Four charged spinless bosons on a sphere around a monopole

Four charged spinless bosons move on a continuous sphere of radius R = 1 bohr, pierced evenly by three flux quanta (all Landau levels, no Zeeman term). In units of R and ħ²/mR², and with kinetic momenta π, H = Σ½πᵢ² + ΣV over six pairs, with V = 1/r along the chord r. E is the lowest level with L = 3.

Bounds are rounded outwards (lower ones down, upper ones up). Gaps come from the printed numbers.

Shells l = 3/2, 5/2, 7/2, 9/2, … have energies 0.75, 3.25, 6.75, 11.25, … This symmetry first occurs in the configuration (3/2)⁴, and has 1, 3, 4, 3, 4, 9, 1, … multiplets at kinetic energies 3, 5.5, 8, 9, 10.5, 11.5, 13, … So r ≤ 2 gives E ≥ 3 + 6 × 0.5 = 6.

In Legendre polynomials 1/r = ΣPₖ and r = 4/3 − (4/5)P₁ − (4/21)P₂ − (4/45)P₃ − … By exchange symmetry and angular momentum J, that state and the first of some other symmetries have these numbers of pairs.
pair | J | ⟨1/r⟩ = ⟨P₀⟩ + ⟨P₁⟩ + … | ⟨r⟩ | L = 3 | L = 2 | L = 4 | L = 0
(3/2)², symmetric | 1 | 1 − 11/25 + 1/25 + 3/175 = 108/175 | 176/105 | 3 | 18/5 | 11/5 | 21/5
(3/2)², symmetric | 3 | 1 + 9/25 + 1/25 + 1/1225 = 1716/1225 | 2288/2205 | 3 | 12/5 | 19/5 | 9/5
For L = 3, first order is 3 + 1 × (1.8514 + 4.2024), so E ≤ 9.054. Bazley's V ≥ Π(ΠV⁻¹Π)⁻¹Π, with Π projecting on this configuration, puts 1/⟨r⟩ for ⟨1/r⟩, giving 3 + 1 × (1.7898 + 2.8912) ≈ 7.681, but the untouched levels start at 5.5, so only that much is proved.

Projecting V + c on all products under a kinetic cut leaves the others above cut − 6c. For example 1/(V + 3.2) ≈ 0.245 − 0.0420P₁ − 0.0297P₂ − 0.0223P₃ − … Against Rayleigh–Ritz there, relative to the Coulomb shift 5.40:
cut | multiplets | c | lower | upper | gap | time
8 | 4 | 0 | 7.918 | 8.561 | 12% | 20 ms
10.5 | 11 | 0.3 | 8.115 | 8.491 | 7.0% | 50 ms
13.5 | 25 | 0.8 | 8.197 | 8.445 | 4.6% | 90 ms
16.5 | 51 | 1.3 | 8.241 | 8.422 | 3.4% | 0.23 s
21.5 | 106 | 2.1 | 8.271 | 8.412 | 2.6% | 0.43 s
28 | 224 | 3.2 | 8.294 | 8.404 | 2.0% | 1.3 s
At the last cut c = 0 would give 8.243. Altogether 8.294 ≤ E ≤ 8.404. In the trial state's main configurations, the projected (and trial) state has weight 0.886 (0.861) in (3/2)⁴, 0.101 (0.120) in (3/2)³(5/2), 0.007 (0.009) in (3/2)²(5/2)², 0.002 (0.003) in (3/2)²(5/2)(7/2) and 0.001 (0.002) in (3/2)³(7/2), and its pairs average P₁ ≈ −0.125 (−0.131), P₂ ≈ −0.030 (−0.038) and P₃ ≈ 0.003 (0.001).

The same method encloses those other symmetries' lowest levels.
symmetry | first in | first order | lowest level | against E
L = 2 | (3/2)⁴ | 3 + 1 × (2.2217 + 3.3620) ≈ 8.584 | [8.09, 8.25] | 0.044 to 0.314 below
L = 4 | (3/2)⁴ | 3 + 1 × (1.3577 + 5.3231) ≈ 9.681 | [8.74, 8.92] | 0.336 to 0.626 above
L = 0 | (3/2)⁴ | 3 + 1 × (2.5920 + 2.5215) ≈ 8.114 | [7.689, 7.771] | 0.523 to 0.715 below